Moment hierarchy for the spin-1/2 XYZ model in a field on the Cairo pentagonal lattice with centred pentagons, J = (1, 1, 1, 1, 1), η = 0.8, Δ = −0.3, h = 0.8

Spins 1/2 with Pauli matrices X, Y, Z sit on the infinite Cairo pentagonal lattice with centred pentagons. Its 2D cell has ten sites (A1, A2, B1 to B4, C1 to C4), and B3(0,−1) is B3 shifted by (0,−1) cells. Each cell's 30 bonds form five symmetry classes:
class 1, J₁ = 1: A1–B1, A1–B2, A1–B3(0,−1), A1–B4, A2–B1(1,1), A2–B2(1,0), A2–B3, A2–B4 (making a connected net)
class 2, J₂ = 1: B1–B4(−1,0), B2–B3 (making dimers)
class 3, J₃ = 1: A1–C1, A1–C2, A1–C3, A1–C4, A2–C1, A2–C2(0,1), A2–C3(1,1), A2–C4(1,0) (spokes, making a connected net)
class 4, J₄ = 1: B1–C3, B2–C4, B3–C2(0,1), B4–C1 (spokes, making dimers)
class 5, J₅ = 1: B1–C2(−1,0), B1–C4, B2–C1, B2–C3(0,1), B3–C1, B3–C3(0,1), B4–C2, B4–C4(1,0) (spokes, making squares)
H = Σ J (XᵢXⱼ + η YᵢYⱼ + Δ ZᵢZⱼ) − h Σ Zᵢ counts each bond once, with η = 0.8, Δ = −0.3 and h = 0.8. Bound the ground-state energy per site, e.

Bounds and proved ranges are rounded outwards (lower ends down, upper ends up), and the levels in the term-by-term sum down. Gaps and percentages come from the printed numbers.

Let x₁, x₂, x₃, x₄, x₅ be the means of ⟨XX⟩ over each class, y₁, y₂, y₃, y₄, y₅ those of ⟨YY⟩ over each class, z₁, z₂, z₃, z₄, z₅ those of ⟨ZZ⟩ over each class and m(A), m(B), m(C) those of ⟨Z⟩ over each letter's sites. Then e = 0.8 x₁ + 0.2 x₂ + 0.8 x₃ + 0.4 x₄ + 0.8 x₅ + 0.64 y₁ + 0.16 y₂ + 0.64 y₃ + 0.32 y₄ + 0.64 y₅ − 0.24 z₁ − 0.06 z₂ − 0.24 z₃ − 0.12 z₄ − 0.24 z₅ − 0.16 m(A) − 0.32 m(B) − 0.32 m(C). Let each bond take the field 0.1 |J| from an A site, (2/15)|J| from a B site and 0.16 |J| from a C site. One bond splits into blocks with ZZ = −1 and 1, with levels 0.3 ± √(1.8² + (1/30)²), −0.3 ± √(0.2² + (7/30)²) in class 1; −1.5, 2.1, −19/30, 1/30 in class 2; 0.3 ± √3.2436, −0.3 ± √0.1076 in class 3; 0.3 ± √(1.8² + (2/75)²), −0.3 ± √(0.2² + (22/75)²) in classes 4 and 5. Term by term, e ≥ −(4/5) × 1.5004 − (1/5) × 1.5 − (4/5) × 1.501 − (6/5) × 1.5002 > −4.5014.

Any state bounds e from above. These repeat a unit along the given cell vectors, perhaps with commuting or disjoint gates on top, so that interval arithmetic can evaluate them on the infinite lattice.
optimized unit | repeated by | e ≤
ten unentangled spins | (1,0) (0,1) | −1.7171
ten spins with 30 commuting gates exp(−iθSᶻSᶻ), one a bond, in local axes | (1,0) (0,1) | −1.7175
one 16-site and one 4-site cluster | (1,1) (1,−1) | −1.7174
one 10-site cluster joined by two 4-site gates | (1,0) (0,1) | −1.7175

The matrix ⟨P†Q⟩ over any list of operators is positive semidefinite in every state. A ground state averaged over symmetries keeps its energy, so entries can be equated under translations and 8 point operations, and many vanish or coincide by spin symmetries and time reversal. Optimizing over the remaining entries, or moments, is a semidefinite program, whose dual certificate is verified in interval arithmetic. Lists are centred on A1, B1 and C1, with 1 included, and reach is the sum of an operator's sites' distances from the centre, in bonds. For example, with A1, B1, C1, B2 as sites 0 to 3, the matrix's real part includes
P \ Q | X₀ | X₁ | X₂ | iZ₀Y₂ | iZ₀Y₃
X₀ | 1 | x₁ | x₃ | y₃ | y₁
X₁ | x₁ | 1 | ⟨X₁X₂⟩ | 0 | 0
X₂ | x₃ | ⟨X₁X₂⟩ | 1 | −z₃ | 0
iZ₀Y₂ | y₃ | 0 | −z₃ | 1 | y₅
iZ₀Y₃ | y₁ | 0 | 0 | y₅ | 1

rung | operators added (how many at each centre) | moments | e ≥ | relative gap to −1.7175 | seconds
1 | X, Y, Z to reach 1 (27+21+18); H's own bond strings to reach 1 (24+18+15) | 135 | −1.8716 | 9.0% | 0.1
2 | X, Y, Z to reach 2 (63+60+60); H's own bond strings to reach 2 (48+36+30) | 816 | −1.7201 | 0.15% | 0.8
3 | other Pauli strings on bonds to reach 1 (48+36+30) | 1080 | −1.7185 | 0.058% | 1
4 | other Pauli strings on bonds to reach 4 (288+264+258) | 4489 | −1.7181 | 0.035% | 34

Starting from rung 3's −1.7185, each group of operators is either dropped or extended by one shell, and the extensions' gains were used to choose rung 4:
operators | e ≥ if dropped | next reach (how many) | moments | e ≥ if extended
X, Y, Z | −1.7194 | 3 (123+117+120) | 1845 | −1.7185
H's own bond strings | −1.8245 | 3 (108+93+87) | 2385 | −1.7183
other Pauli strings on bonds | −1.7201 | 2 (96+72+60) | 1562 | −1.7183

Rung 4 raises the −4.5014 found by hand to −1.7181, with a separate certificate that isn't printed. So −1.7181 ≤ e ≤ −1.7175. Diagonalizing 10 sites with periods (1,0) (0,1) gives an uncertified −1.7175. Minimizing and maximizing a mean under rung 3 and e ≤ −1.7175 bounds it too.
symmetry-averaged mean | rung 4, uncertified | best trial state | proved range
x₁ | 0.075 | 0.099 | −0.031 to 0.153
x₂ | 0.041 | 0.058 | −0.078 to 0.138
x₃ | −0.214 | −0.222 | not run
x₄ | −0.167 | −0.169 | not run
x₅ | −0.165 | −0.167 | not run
y₁ | 0.036 | 0.010 | not run
y₂ | 0.044 | 0.024 | not run
y₃ | −0.022 | −0.0001 | not run
y₄ | −0.012 | 0.003 | not run
y₅ | −0.014 | 0.0003 | not run
z₁ | 0.876 | 0.886 | not run
z₂ | 0.908 | 0.917 | not run
z₃ | 0.729 | 0.749 | not run
z₄ | 0.757 | 0.776 | not run
z₅ | 0.757 | 0.775 | not run
m(A) | 0.921 | 0.925 | not run
m(B) | 0.953 | 0.958 | not run
m(C) | 0.796 | 0.809 | 0.595 to 0.955
XX on A1–B3 (2 steps) | 0.116 | not run | 0.042 to 0.212
XX on A1–C1(0,−1) (2 steps) | −0.207 | not run | −0.360 to −0.039
XX on A1–C1(−1,0) (3 steps) | −0.220 | not run | −0.387 to −0.069
XX on A1–B1(0,1) (3 steps) | 0.095 | not run | not run
XX on A1–B1(0,−1) (4 steps) | 0.125 | not run | not run

At other values of h, rung 3 and a state with commuting gates, its repeating unit and angles chosen afresh for each row, give these bounds, beside some of the rung's uncertified means:
h | e ≥ | e ≤ | relative gap | m(A) | m(B) | m(C) | XX on A1–B3
0.2 | −1.4674 | −1.2905 | 14% | 0.13 | 0.21 | 0.14 | 0.24
0.4 | −1.5165 | −1.4025 | 8.1% | 0.30 | 0.37 | 0.28 | 0.27
0.6 | −1.5951 | −1.5495 | 2.9% | 0.48 | 0.57 | 0.39 | 0.28
1 | −1.9127 | −1.9069 | 0.30% | 0.99 | 0.99 | 0.98 | 0.04
1.2 | −2.1107 | −2.1065 | 0.20% | 0.99 | 0.99 | 0.99 | 0.03
1.6 | −2.5084 | −2.5060 | 0.096% | 1.00 | 1.00 | 1.00 | 0.02